The low levels of Li₄H₄¹⁵⁺ as a tetrahedron with a larger concentric inverted tetrahedron

Nuclei 1–4 (charge 3) are 0.4 from the origin along (1,1,1), (1,−1,−1), (−1,1,−1) and (−1,−1,1); nuclei 5–8 (charge 1) are 0.6 from the origin along (−1,−1,−1), (−1,1,1), (1,−1,1) and (1,1,−1). They are held fixed. An electron in ℝ³, at distances r₁, …, r₈ from them, has H = −½Δ − 3/r₁ − 3/r₂ − 3/r₃ − 3/r₄ − 1/r₅ − 1/r₆ − 1/r₇ − 1/r₈ in atomic units. Which levels lie below −9.245, and in what order?

Bounds are rounded outwards (lower ones down, upper ones up). Gaps come from the printed bounds.

The point group Td makes the sites within {1–4} and {5–8} equivalent. Its 5 symmetry sectors are named here by a function that belongs to each, about the centroid, (s) being the invariant one; (x²−y²) is 2-fold, and (x,y,z) and (z(x²−y²)) are 3-fold. The second level of (s) is called 2(s). One s orbital on each of the 8 sites spans 2×(s) and 2×(x,y,z), and the 24 p orbitals span 2×(s), 4×(x,y,z), 2×(x²−y²) and 2×(z(x²−y²)).

The table gives the distances Rᵢⱼ and, from their unrounded values, the potential of the other charges Zⱼ and ⟨H⟩ (rounded up) in each nucleus's own 1s orbital.
site | to 1 | to 2 | to 3 | to 4 | to 5 | to 6 | to 7 | to 8 | Σ Zⱼ/Rᵢⱼ | 1s energy
1 | 0 | 0.653 | 0.653 | 0.653 | 1 | 0.6 | 0.6 | 0.6 | 19.8 | −23.0
5 | 1 | 0.6 | 0.6 | 0.6 | 0 | 0.980 | 0.980 | 0.980 | 21.1 | −12.6

By Birman–Schwinger, the levels below −(4.3)²/2 are as many as the eigenvalues above 4.3 of Σ ZᵢPᵢₙ/n, where Zᵢ is site i's charge and Pᵢₙ projects on its shell n of Sturmians (hydrogen orbitals with exponent 4.3) in the inner product of −½Δ + 9.245. Past shell N, replacing 1/n by 0 can only lower that count, and by 1/(N+1) only raise it. The larger count is finite once 16/(N+1) < 4.3, from N = 3 on. Interval arithmetic gives these numbers of levels in each sector, and of states in all:
N | (s) | (x,y,z) | (x²−y²) | others | states | time
2 | ≥1 | ≥1 | ≥0 | ≥0 | ≥4 | 6 ms
3 | 2–5 | 1–5 | 0–2 | 0–1 | 5–27 | 10 ms
4 | 2–3 | 2–3 | 1 | 0 | 10–14 | 20 ms
6 | 2 | 3 | 1 | 0 | 13 | 30 ms
So exactly 13 states, not counting spin, lie below −9.245.

Moving the exponent from 4.3 until a count changes encloses each level E.
level | N=4 (60 ms) | N=8 (0.2 s) | N=13 (1.4 s) | functions | last gap/(−E)
1(s) | [−28.02, −27.35] | [−27.820, −27.733] | [−27.798, −27.777] | 370 | 0.08%
2(s) | [−14.0, −12.6] | [−13.819, −13.788] | [−13.8115, −13.8055] | 370 | 0.04%
1(x,y,z) | [−20.8, −19.0] | [−20.35, −20.21] | [−20.308, −20.271] | 910 | 0.2%
2(x,y,z) | [−14.0, −11.1] | [−13.47, −13.36] | [−13.439, −13.411] | 910 | 0.2%
3(x,y,z) | [−10.8, −8.1] | [−10.299, −10.215] | [−10.277, −10.258] | 910 | 0.2%
1(x²−y²) | [−12.4, −10.3] | [−12.161, −12.139] | [−12.1572, −12.1545] | 540 | 0.02%
Of 11 pairs of levels in different sectors, these columns order 8, 11 and 11. N = 13 proves 1(s) < 1(x,y,z) < 2(s) < 2(x,y,z) < 1(x²−y²) < 3(x,y,z).

The first excitation, to 1(x,y,z), costs between 7.46 and 7.53.

With all lengths times 2, N = 13 gives 1(s) in [−16.047, −15.991], 1(x,y,z) in [−14.00, −13.88], 2(s) in [−9.761, −9.732], 2(x,y,z) in [−10.356, −10.313], 1(x²−y²) in [−9.1994, −9.1933] and 3(x,y,z) in [−7.696, −7.675]. So on the way 2(s) crosses 2(x,y,z).